Building a superpotential for a linear potential with a Yukawa centre, one function at a time

In the continuum in three dimensions, H = −∇² + V(r) (ħ = 1, mass ½), with V(r) = r − 4e^(−0.5r)/r. Bound the lowest level E with ℓ = 0 and with ℓ = 1 by factorizing H. Errors are relative to the kinetic energy.

Bounds are rounded outwards (lower ones down, upper ones up). Errors come from the printed numbers, unless stated otherwise.

For ℓ = 0 and any φ(r), let A = d/dr − 1/r + φ. On reduced radial functions H = A†A + L, where L = V + φ′ + 2φ/r − φ², so E ≥ inf L (Barta), as A†A ≥ 0. If the solution of Au = 0 has a finite norm and energy, it gives the upper bound ⟨L⟩. Maximizing inf L is a convex problem. Of 32 candidate terms, each step adds the one that does best and can be rounded and proved in interval arithmetic, with near ties going to the shorter formula. A few of the others, picked by rank, are compared with it, using unrounded and uncertified optima. The tables give each step's bounds, L at a few radii, and the time to round and prove the lower bound. Errors are measured from the middle of the node count's interval.

1. Alone, a constant leaves an error of 3.4%. Using 1/(2 + r) instead would make it 6.7 times as large, and using e^(−0.5r) instead would make it 8.0 times as large. With φ = 2.07, L = 4.14/r − 4.2849 + r − 4e^(−0.5r)/r ≥ −1.74, tightest at r ≈ 0.49. Here u = r exp(−2.07r).
2. Adding √(2 + r) removes 89% of the error. That gain would be 96% as large with r/√(4 + r²), 81% with 1/(2 + r) and under 1% with 1/r. With φ = 1.4 + 0.4243√(2 + r), L = 2.8/r − 2.32006098 + 0.81996951r + 0.8486√(2 + r)/r − 1.18804√(2 + r) + 0.21215/√(2 + r) − 4e^(−0.5r)/r ≥ −1.605, tightest at r ≈ 0.66. Here u = r exp(−1.4r − 4243(2 + r)^(3/2)/15000).
3. Adding r e^(−0.5r) removes 98% of the error. That gain would be 97% as large with e^(−r), 89% with r/(1 + r²) and 39% with 1/r. With φ = 1.122 + 0.621√(2 + r) − 0.08326r e^(−0.5r), L = 2.244/r − 2.030166 + 0.614359r + 1.242√(2 + r)/r − 1.393524√(2 + r) + 0.3105/√(2 + r) + 0.10340892r√(2 + r)e^(−0.5r) − 4e^(−0.5r)/r − 0.24978e^(−0.5r) + 0.22846544r e^(−0.5r) − 0.0069322276r²e^(−r) ≥ −1.58797, tightest at r ≈ 0.27 and 1.1.
4. Adding e^(−0.5r) removes 79% of the error. That gain would be 90% as large with r e^(−0.25r²). With φ = 0.74 + 0.7684√(2 + r) − 0.047293r e^(−0.5r) + 0.17332e^(−0.5r), φ′ = 0.3842/√(2 + r) + 0.0236465(r − 2)e^(−0.5r) − 0.08666e^(−0.5r) and L ≥ −1.587655, tightest at r ≈ 0.44 and 1.3.

A validated node count gives −1.58757160 < E < −1.58757159, with a kinetic energy near 4.43.
step | lower | error | upper | error | L(0.08) | L(0.32) | L(0.63) | L(1.1) | L(2) | time
1 | −1.74 | 3.4% | −1.5821 | 0.12% | −0.49 | −1.68 | −1.72 | −1.52 | −0.95 | 8 ms
2 | −1.605 | 0.39% | −1.58738 | 0.0043% | −1.562 | −1.591 | −1.604 | −1.584 | −1.437 | 40 ms
3 | −1.58797 | 0.0090% | −1.58757102 | 0.000013% | −1.58549 | −1.58794 | −1.58774 | −1.58796 | −1.58038 | 80 ms
4 | −1.587655 | 0.0019% | −1.587571559 | 8.1×10⁻⁷% | −1.587169 | −1.587623 | −1.587621 | −1.587633 | −1.58633 | 0.1 s

Refitting without one term multiplies the final unrounded error by 130 (a constant), 24 (√(2 + r)), 20 (r e^(−0.5r)) and 4.9 (e^(−0.5r)). At step 3 the dual optimum (uncertified), the lowest-energy distribution that these terms can't rule out, puts probabilities 0.447 and 0.553 at r ≈ 0.285 and 1.04. Its ⟨r⟩ ≈ 0.703 and ⟨V⟩ ≈ −6.00 compare with the true 0.702 and −6.01.

For ℓ = 1, L = V + φ′ + 4φ/r − φ².

1. Alone, √(2 + r) leaves an error of 2.3%. Using a constant instead would make it 5.3 times as large, and using 1/(5 + r) instead would make it 9.9 times as large. With φ = 0.73√(2 + r), L = −1.0658 + 0.4671r + 2.92√(2 + r)/r + 0.365/√(2 + r) − 4e^(−0.5r)/r ≥ 2.212, tightest at r ≈ 1.5. Here u = r² exp(−73(2 + r)^(3/2)/150).
2. Adding r e^(−r) removes 81% of the error. That gain would be 94% as large with r/(1 + r²). With φ = 0.78√(2 + r) − 0.25r e^(−r), L = −1.2168 + 0.3916r + 3.12√(2 + r)/r + 0.39/√(2 + r) − 4e^(−0.5r)/r + 0.39r√(2 + r)e^(−r) − 1.25e^(−r) + 0.25r e^(−r) − 0.0625r²e^(−2r) ≥ 2.2496, tightest at r ≈ 1.1 and 2.3. Here u = r² exp(−0.52(2 + r)^(3/2) − 0.25e^(−r) − 0.25r e^(−r)).
3. Adding a constant removes 44% of the error. That gain would be 98% as large with r e^(−4r²). With φ = 0.84√(2 + r) − 0.13r e^(−r) − 0.1566, L = −0.6264/r − 1.43572356 + 0.2944r + 3.36√(2 + r)/r + 0.263088√(2 + r) + 0.42/√(2 + r) − 4e^(−0.5r)/r + 0.2184r√(2 + r)e^(−r) − 0.65e^(−r) + 0.089284r e^(−r) − 0.0169r²e^(−2r) ≥ 2.2534, tightest at r ≈ 0.82 and 2.0.

A validated node count gives 2.2582921 < E < 2.2582922, with a kinetic energy near 2.03.
step | lower | error | upper | error | L(0.4) | L(1) | L(1.6) | L(2.4) | L(4) | time
1 | 2.212 | 2.3% | 2.2600 | 0.084% | 2.478 | 2.243 | 2.213 | 2.279 | 2.604 | 10 ms
2 | 2.2496 | 0.43% | 2.25840 | 0.0053% | 2.475 | 2.2500 | 2.2528 | 2.2501 | 2.3492 | 40 ms
3 | 2.2534 | 0.24% | 2.258354 | 0.0030% | 2.2984 | 2.2546 | 2.2552 | 2.2560 | 2.3571 | 60 ms

At step 3 the dual optimum (uncertified), the lowest-energy distribution that these terms can't rule out, puts probabilities 0.27 and 0.73 at r ≈ 0.772 and 2.04. Its ⟨r⟩ ≈ 1.70 and ⟨V⟩ ≈ 0.231 compare with the true 1.69 and 0.229.

These factorizations alone put the excitation energy between 3.8409 and 3.8461.